Do 5fπ and 6hπ cross in NeN¹⁶⁺?

An electron in ℝ³ has H = −½Δ − 10/r_A − 7/r_B in atomic units, with A and B fixed R apart. In ξ = (r_A+r_B)/R and η = (r_B−r_A)/R, the level 5fπ has axial angular momentum m = 1, one node in ξ and 2 nodes in η, and 6hπ has m = 1, no node in ξ and 4 nodes in η (the names are those of the united atom). Are their energies E(R) ever equal?

Bounds are rounded outwards (lower ones down, upper ones up). The column "apart by at least" and the percentage come from the printed bounds.

5fπ starts from charge 17's 5f as −289/50 − 0.7707R². 3pπ, 4dπ and 5fπ never cross, so at large R they end at −50/9 (n = 3 on A), −25/8 (n = 4 on A) and −49/18 (n = 3 on B), 5fπ with parabolic numbers n₁ = 1, n₂ = 0. There it is about −49/18 − 10/R + 45/(7R²).
6hπ starts from charge 17's 6h as −289/72 − 0.1310R². 2pπ, 3dπ, 4fπ, 5gπ and 6hπ never cross, so at large R they end at −25/2 (n = 2 on A), −49/8 (n = 2 on B), −50/9 (n = 3 on A), −25/8 (n = 4 on A) and −49/18 (n = 3 on B), 6hπ with parabolic numbers n₁ = 0, n₂ = 1. There it is about −49/18 − 10/R − 45/(7R²).
These series put 5fπ lower at small R and 6hπ lower at large R.

With E = −2p²/R², 2r_Ar_B(H−E) is the sum of X = −∂(ξ²−1)∂ + 1/(ξ²−1) + p²(ξ²−1) − 17Rξ on ξ > 1 and Y = −∂(1−η²)∂ + 1/(1−η²) + p²(1−η²) − 3Rη on |η| < 1. 5fπ pairs X's second eigenvalue α with Y's third β, and 6hπ the lowest with the fifth. As α + β grows with p and vanishes at the level, a level is above a trial energy exactly when its α + β > 0 there. On Laguerre and Legendre series, X and Y are diagonal plus a sum of squares. Dropping the squares beyond a cut gives exact floors under α and β, and zeroing the coefficients beyond it gives ceilings.
At R = 2.5 and p = 4, 5fπ has α ≤ −24 and β ≤ 22, so α + β ≤ −2; 6hπ has α ≥ −37.5 and β ≥ 38.6, so α + β ≥ 1.1. So 5fπ < −2(4/2.5)² < 6hπ.
At R = 4 and p = 6.3, 5fπ has α ≥ −32 and β ≥ 33, so α + β ≥ 1; 6hπ has α ≤ −53.0 and β ≤ 52.2, so α + β ≤ −0.8. So 6hπ < −2(6.3/4)² < 5fπ.
Hence they cross between 2.5 and 4. At 4, cuts at N Laguerre and L Legendre terms give:
N | L | 6hπ | 5fπ | apart by at least | time
3 | 6 | [−6.72, −4.68] | [−5.00, −4.73] | overlap | 10 ms
3 | 8 | [−5.39, −5.02] | [−4.88, −4.80] | 0.14 | 10 ms
3 | 10 | [−5.071, −5.056] | [−4.836, −4.807] | 0.22 | 10 ms
4 | 12 | [−5.059, −5.058] | [−4.814, −4.813] | 0.244 | 10 ms

Bisecting [2.5, 4], with cuts that enclose each level to 1/30 of their difference before rounding:
R | 5fπ | 6hπ | lower | N, L (each the larger of the two levels')
3 | [−5.29, −5.27] | [−5.09, −5.07] | 5fπ | 4, 10
3.5 | [−5.028, −5.025] | [−5.117, −5.115] | 6hπ | 4, 11
3.2 | [−5.173, −5.171] | [−5.110, −5.107] | 5fπ | 4, 11
3.4 | [−5.075, −5.072] | [−5.118, −5.117] | 6hπ | 4, 11
3.3 | [−5.1218, −5.1216] | [−5.1150, −5.1148] | 5fπ | 5, 11
3.35 | [−5.098, −5.097] | [−5.117, −5.116] | 6hπ | 4, 11
3.32 | [−5.1120, −5.1118] | [−5.1158, −5.1156] | 6hπ | 5, 12
3.31 | [−5.1168, −5.1167] | [−5.1153, −5.1152] | 5fπ | 5, 12
A crossing lies in [3.31, 3.32], a range of 0.30%. The product RE falls as R grows, by the virial theorem, so the energy there is between 3.32×(−5.1119)/3.31 ≥ −5.128 and 3.31×(−5.1167)/3.32 ≤ −5.101, using long cuts for 5fπ's floor at 3.32 and its ceiling at 3.31.

There, uncertified, 5fπ has kinetic energy 3.49, ⟨ξ⟩ = 1.44 and ⟨η⟩ = 0.13 in its eigenfunctions of X and Y, and 6hπ has 5.25, 1.29 and −0.06, so the slopes differ by 1.76/3.31 ≈ 0.53. Both have m = 1, yet the non-crossing rule fails, because α is a further conserved quantity: about −27.7 for 5fπ and −45.4 for 6hπ.

Since RE falls, on a stretch [x, y] the difference 5fπ − 6hπ is at least (y × 5fπ's floor at y − x × 6hπ's ceiling at x)/y:
on [7.5, 8], (7.5×4.17 − 8×3.88)/8 ≥ 0.0293;
on [6.97, 7.5], (6.97×4.29 − 7.5×3.95)/7.5 ≥ 0.0368;
on [6.41, 6.97], (6.41×4.43 − 6.97×4.04)/6.97 ≥ 0.0340;
on [5.88, 6.41], (5.88×4.56 − 6.41×4.14)/6.41 ≥ 0.0429;
on [5.39, 5.88], (5.39×4.7 − 5.88×4.26)/5.88 ≥ 0.0483;
on [4.96, 5.39], (4.96×4.82 − 5.39×4.38)/5.39 ≥ 0.0554;
on [4.59, 4.96], (4.59×4.92 − 4.96×4.5)/4.96 ≥ 0.0529;
on [4, 4.04], (4×5.05 − 4.04×4.8)/4.04 ≥ 0.200.
With 2 more such stretches, not shown, that excludes a crossing from 4 to 8.